The Neumann gap of a polyomino of 22 squares

· · A B · · C · ·
· D E F G H I J K
L M N O P Q R S ·
· T · · U · V · ·

With ∂ψ/∂n = 0 on the boundary of these 22 unit squares, the continuum −∇² has λ₁ = 0. Bound λ₂. Where is its eigenfunction steepest?

Bounds are rounded outwards (lower ones down, upper ones up). Widths come from the printed bounds.

Let m be the mean of ψ on a square. Over adjacent pairs, Σ(m − m′)² ≤ ∫|∇ψ|², and the variance within the squares is at most ∫|∇ψ|²/π². Adding the variances between and within them gives 1/λ₂ ≤ 1/a + 1/π², where a is the gap of the squares' graph Laplacian.

Dropping AE, DM, EN, FO, HQ, IR and JS leaves a tree. Join every pair of squares by its path. By Cauchy–Schwarz, 22/a is at most the largest total length of the paths through one link.

link | smaller side | sizes | each side's summed distances to it | total length
GP | ABCDEFGHIJK | 11, 11 | 24, 24 | 11×11 + 11×24 + 11×24 = 649
OP | LMNOT | 5, 17 | 9, 45 | 5×17 + 17×9 + 5×45 = 463
GH | CHIJK | 5, 17 | 8, 46 | 5×17 + 17×8 + 5×46 = 451
FG | ABDEF | 5, 17 | 6, 48 | 5×17 + 17×6 + 5×48 = 427
NO | LMNT | 4, 18 | 5, 62 | 4×18 + 18×5 + 4×62 = 410
HI | CIJK | 4, 18 | 4, 63 | 4×18 + 18×4 + 4×63 = 396
PQ | QRSV | 4, 18 | 5, 50 | 4×18 + 18×5 + 4×50 = 362
MN | LMT | 3, 19 | 2, 80 | 3×19 + 19×2 + 3×80 = 335
QR | RSV | 3, 19 | 2, 68 | 3×19 + 19×2 + 3×68 = 299
IJ | JK | 2, 20 | 1, 82 | 2×20 + 20×1 + 2×82 = 224
BF | AB | 2, 20 | 1, 68 | 2×20 + 20×1 + 2×68 = 196
EF | DE | 2, 20 | 1, 68 | 2×20 + 20×1 + 2×68 = 196
JK | K | 1, 21 | 0, 102 | 21 + 102 = 123
LM | L | 1, 21 | 0, 100 | 21 + 100 = 121
MT | T | 1, 21 | 0, 100 | 21 + 100 = 121
AB | A | 1, 21 | 0, 88 | 21 + 88 = 109
DE | D | 1, 21 | 0, 88 | 21 + 88 = 109
RS | S | 1, 21 | 0, 88 | 21 + 88 = 109
RV | V | 1, 21 | 0, 88 | 21 + 88 = 109
CI | C | 1, 21 | 0, 84 | 21 + 84 = 105
PU | U | 1, 21 | 0, 58 | 21 + 58 = 79

So a ≥ 2/59 and λ₂ ≥ 0.0337. The full Laplacian has the diagonal (2, 2, 1, 2, 4, 4, 3, 3, 4, 3, 1, 1, 4, 3, 3, 4, 3, 4, 2, 1, 1, 1). With 0.112 taken off it, the pivots are 1.89, 1.36, 0.888, 1.89, 2.62, 2.42, 2.47, 2.48, 2.36, 2.46, 0.482, 0.888, 2.09, 1.59, 1.23, 1.97, 1.45, 2.08, 0.020, −18.4, 0.734, 0.011. Only T's is negative, so a > 0.112 and λ₂ ≥ 0.110. From above, try a bilinear ψ with these corner values:

  ·   · −12 −11 −10   ·  16  16   ·   ·
  · −16 −14 −11  −6   4  13  17  20  21
−20 −18 −15 −10  −4   4  11  17  19  21
−20 −19 −17 −10  −2   3  13  16  18   ·
  · −19 −19   ·   1   0  16  15   ·   ·

Summed from A to V, ∫|∇ψ|² = (34 + 94 + 46 + 52 + 100 + 196 + 496 + 394 + 160 + 40 + 16 + 16 + 52 + 226 + 304 + 264 + 444 + 132 + 30 + 16 + 60 + 28)/6 = 1600/3, ∫ψ² = (5200 + 3292 + 8668 + 8956 + 5674 + 2260 + 256 + 2500 + 7648 + 12010 + 14770 + 13348 + 10738 + 6196 + 1672 + 132 + 2382 + 7374 + 11040 + 12328 + 30 + 8110)/36 = 36146/9 and ∫ψ = −3/4. Without its mean, ψ gives λ₂ ≤ 0.133. On triangles of diameter h, Crouzeix–Raviart elements with Liu's correction, and conforming linear ones, give these lower and upper bounds:

h | edges | lower | upper | width/upper | time
1 | 148 | 0.115 | 0.135 | 15% | 10 ms
1/2 | 560 | 0.1208 | 0.1282 | 5.8% | 20 ms
1/4 | 2176 | 0.1230 | 0.1260 | 2.4% | 50 ms
1/8 | 8576 | 0.1238 | 0.1251 | 1.0% | 0.3 s (also bounding λ₃ to λ₆)

As the last mesh also gives λ₃ ≥ 0.454, the level is simple. An accurate trial state spends these percentages of its kinetic energy in each square, uncertified:

 ·  ·  1  2  ·  ·  1  ·  ·
 ·  2  4  8 14 12  5  2 <1
<1  2  6 10 10 12  5  1  ·
 ·  1  ·  ·  1  ·  1  ·  ·

G, H and Q take 38% of it, on 14% of the area.